Temple and Schur bounds for Fe₅ as a sulfide-bridged cubane with a dangling site

All 5 sites are Fe³⁺ (s = 5/2). H = Σ J Sᵢ·Sⱼ over 7 bonds (model values, cm⁻¹):
J = 300 on 4–5
J = 250 on 1–3, 1–4, 2–3, 2–4, 3–4
J = 220 on 1–2
Bound E(S), the lowest energy of total spin S, and find the ground state's spin.

Bounds are rounded outwards (lower ones down, upper ones up), and the squared elements w and the terms of Schur's sum are rounded up. Errors and differences come from the printed numbers.

With S(…) summing spins, H is H₀ = 220 S₁·S₂ + 250 S(1,2)·S₃ + 250 S(1,2,3,5)·S₄ plus V = 50 S₄·S₅. If S(1,2), S(1,2,3) and S(1,2,3,5) have spins a, b and c, H₀ has Kambe's levels ε = −15 a(a+1) + 125 b(b+1) − 125 c(c+1) + 125 S(S+1) − 4112.5. Also 50 S₄·S₅ ≥ −50×(5/2)×(5/2 + 1) = −437.5.

By Weyl, a sector's nth level is at least its nth ε − 437.5; ρ is this bound for n = 2. Its first Kambe state has ⟨H⟩ = η ≥ E, where each bond of V adds J × projection factors × the dot product of the groups it joins. V's squared elements w to other states follow from 6j symbols, and only nonzero ones are listed. Temple gives E ≥ η − Σw/(ρ − η) if η < ρ. The Schur complement gives E ≥ L if L < ρ and Σ w/(ε − 437.5 − L) ≤ η − L.

S = 5/2, 111 multiplets: (a, b, c) = (5, 5/2, 5) at ε = −6125, (4, 5/2, 5) at −5975, (3, 5/2, 5) at −5855, (2, 5/2, 5) at −5765, …
  η = −6125 + 50×(1/2)×(−15) = −6500, and ρ = −6412.5.
  To (5, 5/2, 4) at −4875: w = 50²×275/144 < 4775
  Temple: E ≥ −6500 − 4775/87.5 ≥ −6554.58.
  Schur: L = −6504.01 works, as 4775/1191.51 ≤ 4.008 ≤ 4.01.

S = 3/2, 84 multiplets: (a, b, c) = (4, 3/2, 4) at ε = −5975, (3, 3/2, 4) at −5855, (2, 3/2, 4) at −5765, (1, 3/2, 4) at −5705, …
  η = −5975 + 50×(5/8)×(−25/2) = −6365.625, and ρ = −6292.5.
  To (4, 3/2, 3) at −4975: w = 50²×2025/1792 < 2825.1
  Temple: E ≥ −6365.625 − 2825.1/73.125 ≥ −6404.26.
  Schur: L = −6368.58 works, as 2825.1/956.08 ≤ 2.9549 ≤ 2.955.

Diagonalization certifies −6503.4797 ≤ E(5/2) ≤ −6503.4796. Errors from that upper end, relative to η − E ≈ −6500 + 6503.4796 = 3.4796, with Schur and Ritz keeping the lowest Kambe states exactly:
  Weyl: ≥ −6562.5 (1696%)
  Temple: ≥ −6554.58 (1469%)
  1 to 9 states: ≥ −6504.01 (15%), ≤ −6500 (100%)
  16 states: ≥ −6503.4818 (0.063%), ≤ −6503.463 (0.48%)
Second-order perturbation theory, −6500 − 4775/1250 ≈ −6503.82, is too low by 9.8% of η − E.

For other spins Weyl gives E(7/2) ≥ −6312.5 from (5, 7/2, 6), E(1/2) ≥ −6042.5 from (3, 1/2, 3), E(9/2) ≥ −5812.5 from (5, 9/2, 7), and no less for the rest. So S = 5/2 is lowest, by between −6368.58 + 6503.4796 = 134.8996 and −6365.625 + 6503.4797 = 137.8547 cm⁻¹.